The ground-state spin of Fe₇ as a 7-site fragment of the face-centred cubic lattice

All 7 sites are Fe³⁺ (s = 5/2). H = Σ J Sᵢ·Sⱼ over 12 bonds (model values, cm⁻¹):
J = 60 on 1–5, 2–3, 2–6, 3–6, 4–6, 4–7, 6–7
J = 40 on 1–2, 1–4, 2–4, 2–5, 4–5
Without diagonalizing, which total spin from 1/2 to 35/2 has the least energy E(S)? M is the total Sᶻ.

Bounds are rounded outwards (lower ones down, upper ones up) unless marked “about”. Differences and the percentage come from the printed bounds.

Lieb–Mattis fails on the loop 1–2–4–1, with its 3 antiferromagnetic bonds. A best collinear state turns 3, 4, 5 down and frustrates 1–2, 2–6, 4–5, 6–7, for an energy −3875 + 2×1250 = −1375 and |M| = 5/2.

S(A) sums the spins on the sites A, and a ⊗ b → c gives the sizes of two spins and of their sum. In a coupled state Sᵢ acts as gᵢS(A) (projection theorem), with g = 1 at first. Joining A to B adds the energy K times the product S(A)·S(B), where K = Σ J gᵢgⱼ over the bonds between them:
  Align S(2,7) to 5: g = 1/2.
  Align S(3,4) to 5: g = 1/2.
  S₁ with S₅, 5/2 ⊗ 5/2 → 1: product (2 − 8.75 − 8.75)/2 = −7.75, K = 60, energy −465; g scales by 1/2 and 1/2.
  S(2,7) with S(3,4), 5 ⊗ 5 → 4: product (20 − 30 − 30)/2 = −20, K = 2×60×(1/2)×(1/2) + 40×(1/2)×(1/2) = 40, energy −800; g scales by 1/2 and 1/2.
  S(1,5) with S(2,3,4,7), 1 ⊗ 4 → 3: product (12 − 2 − 20)/2 = −5, K = 4×40×(1/4)×(1/2) = 20, energy −100; g scales by (2 − 5)/12 = −1/4 and 5/4.
  S(1…5,7) with S₆, 3 ⊗ 5/2 → 1/2: product (0.75 − 12 − 8.75)/2 = −10, K = 4×60×(5/16) = 75, energy −750.
So min E ≤ −465 − 800 − 100 − 750 = −2115, with S = 1/2. A matrix-product state certifies E(1/2) ≤ −2159.8. Any sector with a lower bound above that is out.

Split H − 180M into solvable pieces, whose minima add up to a lower bound. M′ is a piece's own M:
  20 S₁·S₅ − 90M′ is least at 5/2 ⊗ 5/2 → 4: 20×1.25 − 90×4 = −335
  30 S(2,3,6)² − 90M′ is least at spin 1/2: 30×0.75 − 90×(1/2) = −22.5; likewise S(4,6,7)²
  20 S(1,2,4,5)² − 90M′ is least at spin 2: 20×6 − 90×2 = −60
Bonds in several pieces get their full J: 40 + 20 = 60 on 1–5 (and bonds equivalent by symmetry). The pieces' fields total 2×90 = 180 on 1, 2, 4, 5, 6; 90 on 3, 7. The field missing on single spins costs at most 2×90×(5/2) = 450. Subtract the squares' s(s+1) terms, 2275. The sum is −335 − 2×22.5 − 60 − 450 − 2275 = −3165, so at M = S, E(S) ≥ −3165 + 180S. That reaches −2159.8 at S ≈ 5.58, and excludes S ≥ 13/2.

A moment bound minimizes ⟨H⟩ requiring only ⟨O†O⟩ ≥ 0 for spin polynomials O of a given degree (at degree 3, scalars and vectors on connected sites), and that S² acts as S(S+1) in the moments used. Optimality adds two facts about a sector's lowest state: ⟨[H, Sᵢ·Sⱼ×Sₖ]⟩ = 0, and ⟨[O, [H, O]]⟩ ≥ 0 for O = Σ c Sᵢ·Sⱼ. Certified bounds on E(S) (costs are for S = 1/2), with a dash where one wasn't run:
S | multiplets | degree 1 (10 moments, <0.1 s) ≥ | degree 2 (95, <0.1 s) ≥ | + optimality (95, 0.1 s) ≥ | + degree 3 (448, 0.5 s) ≥ | trial ≤
1/2 | 1050 | −2410.8 | −2177.1 | −2174.8 | −2164.3 | −2159.8
3/2 | 1974 | −2402.0 | −2172.6 | −2169.8 | −2158.2 | −2157.9
5/2 | 2666 | −2360.6 | −2133.7 | – | – | –
7/2 | 3060 | −2295.2 | −2065.5 | – | – | –
9/2 | 3150 | −2211.3 | −1969.7 | – | – | –
11/2 | 2975 | −2108.6 | – | – | – | –
The spins not listed are already excluded.

Degree 1 removes S = 11/2; degree 2 removes S = 5/2, 7/2 and 9/2; optimality removes none; degree 3 removes S = 3/2. E(1/2) is enclosed to 4.5 cm⁻¹ (0.21% of 2159.8). So the ground state has S = 1/2, and not the collinear 5/2. The lowest level of another spin lies between −2158.2 + 2159.8 = 1.6 and −2157.9 + 2164.3 = 6.4 cm⁻¹ higher. In H − hM, no higher spin crosses before h = 1.6 cm⁻¹, about 1.7 T at g = 2 (0.9337 cm⁻¹ per tesla).

Uncertified, symmetrized ⟨Sᵢ·Sⱼ⟩ at S = 1/2 in the last relaxation (trial state in brackets), for one bond of each symmetry class: −0.26 (−0.53) on 1–2, −8.28 (−7.75) on 1–5, −5.81 (−5.38) on 2–3, −6.18 (−5.59) on 2–4, −1.40 (−1.93) on 2–6, −4.29 (−4.24) on 3–6.